Lower bounds from smaller clusters, for charges (−1, −1, −1, +3) of masses (1.5, 1.5, 1.5, 1) in a plane

Four point charges move in a continuous plane, with H = Σ pᵢ²/2mᵢ + Σᵢ<ⱼ qᵢqⱼ/rᵢⱼ and ħ = 1. Particles 1 to 4 have charges −1, −1, −1, +3 and masses 1.5, 1.5, 1.5, 1. E is the bottom of the spectrum, at zero total momentum. No exclusion principle is imposed, as if identical particles were bosons or all had different internal states. Labels such as 14 name groups of particles. Bound E by splitting H.

Bounds are rounded outwards (lower ones down, upper ones up). Gaps, and percentages of them, come from the printed numbers.

If H is split into pieces, E is at least the sum of their ground energies. An attraction −g/r with kinetic energy νk²/2, where the momentum k is conjugate to the separation, has the ground energy −2g²/ν. An isolated pair has ν = 1/mᵢ + 1/mⱼ:
attracting pairs | g | ν | energy alone
14, 24, 34 | 3 | 5/3 | −10.8

Drop the repulsions (12, 13, 23) and divide each particle's kinetic energy equally among its attractions. Rounded down, the pairs get ν₁₄ = ν₂₄ = ν₃₄ = 1, so E ≥ −2[3 × 9/1] = −54.000. Tuning the shares was found to gain under 1%.

At zero total momentum p₁ can be eliminated, and any combination Σcₙpₙ with cⱼ − cᵢ = 1 (and c₁ = 0) is conjugate to the separation of i and j. A semidefinite program picks
k₁₄ = 0.69p₂ + 0.69p₃ + p₄, ν₁₄ = 1.397
k₂₄ = −0.69p₂ + 0.31p₄, ν₂₄ = 1.397
k₃₄ = −0.69p₃ + 0.31p₄, ν₃₄ = 1.397
To three decimals, Σνk² is 1.33p₂² + 1.33p₃² + 1.666p₄² + 1.33p₂·p₃ + 1.33p₂·p₄ + 1.33p₃·p₄, and twice the kinetic energy is 1.333p₂² + 1.333p₃² + 1.667p₄² + 1.333p₂·p₃ + 1.333p₂·p₄ + 1.333p₃·p₄. Unrounded, the latter minus the former is positive semidefinite. So E ≥ −2[3 × 9/1.397] ≥ −38.655.

A triple can also keep part of a repulsion. Each takes a positive part of the kinetic form, which fixes its three ν (rounded here, with their shares of the isolated values; the rest of each is spent in triples that lack that pair). Its energy is at least inf (hφ)/φ for its Hamiltonian h and any φ > 0 (Barta). Here log φ is a polynomial of 255 terms in compactified distances, and Bernstein expansions verify the infimum. With optimized shares:
124 (and likewise 134, 234): potential −1.5/r₁₄ − 1.5/r₂₄ + 1/r₁₂, with ν₁₄ = 0.8000 (48%), ν₂₄ = 0.8000 (48%), ν₁₂ = 0.4555 (34%). Its pair 14 alone would have −5.625, and the triple is above −7.9217.
So E ≥ −3 × 7.9217 ≥ −23.766.

From above, 200 correlated Gaussians give E ≤ −22.772, in ball arithmetic. Relative to that energy:
pieces | E ≥ | gap | seconds
pairs, equal shares | −54.000 | 137% | –
pairs, mixed momenta | −38.655 | 70% | 0.02
triples | −23.766 | 4.4% | 62
Thus −23.766 ≤ E ≤ −22.772, from the row for triples. Triples close 94% of the gap that pairs leave.

The rest is uncertified. The triples' own trial energies add up to −23.561, so up to about 21% of their gap comes from bounding them, and the rest from the splitting. With the repulsions dropped, the best triples would give about −37.7. In the Gaussian state the repulsion is 11.1 (12, 13, 23), or 70% of the pairs' gap of 15.883.

The relaxations' optimal ⟨1/r⟩, beside the Gaussian state's:
pairs | coupling | pairs' optimum | triples' optimum | Gaussians
12, 13, 23 | +1 | dropped | 3.4 | 3.70
14, 24, 34 | −3 | 8.59 | 6.4 | 6.29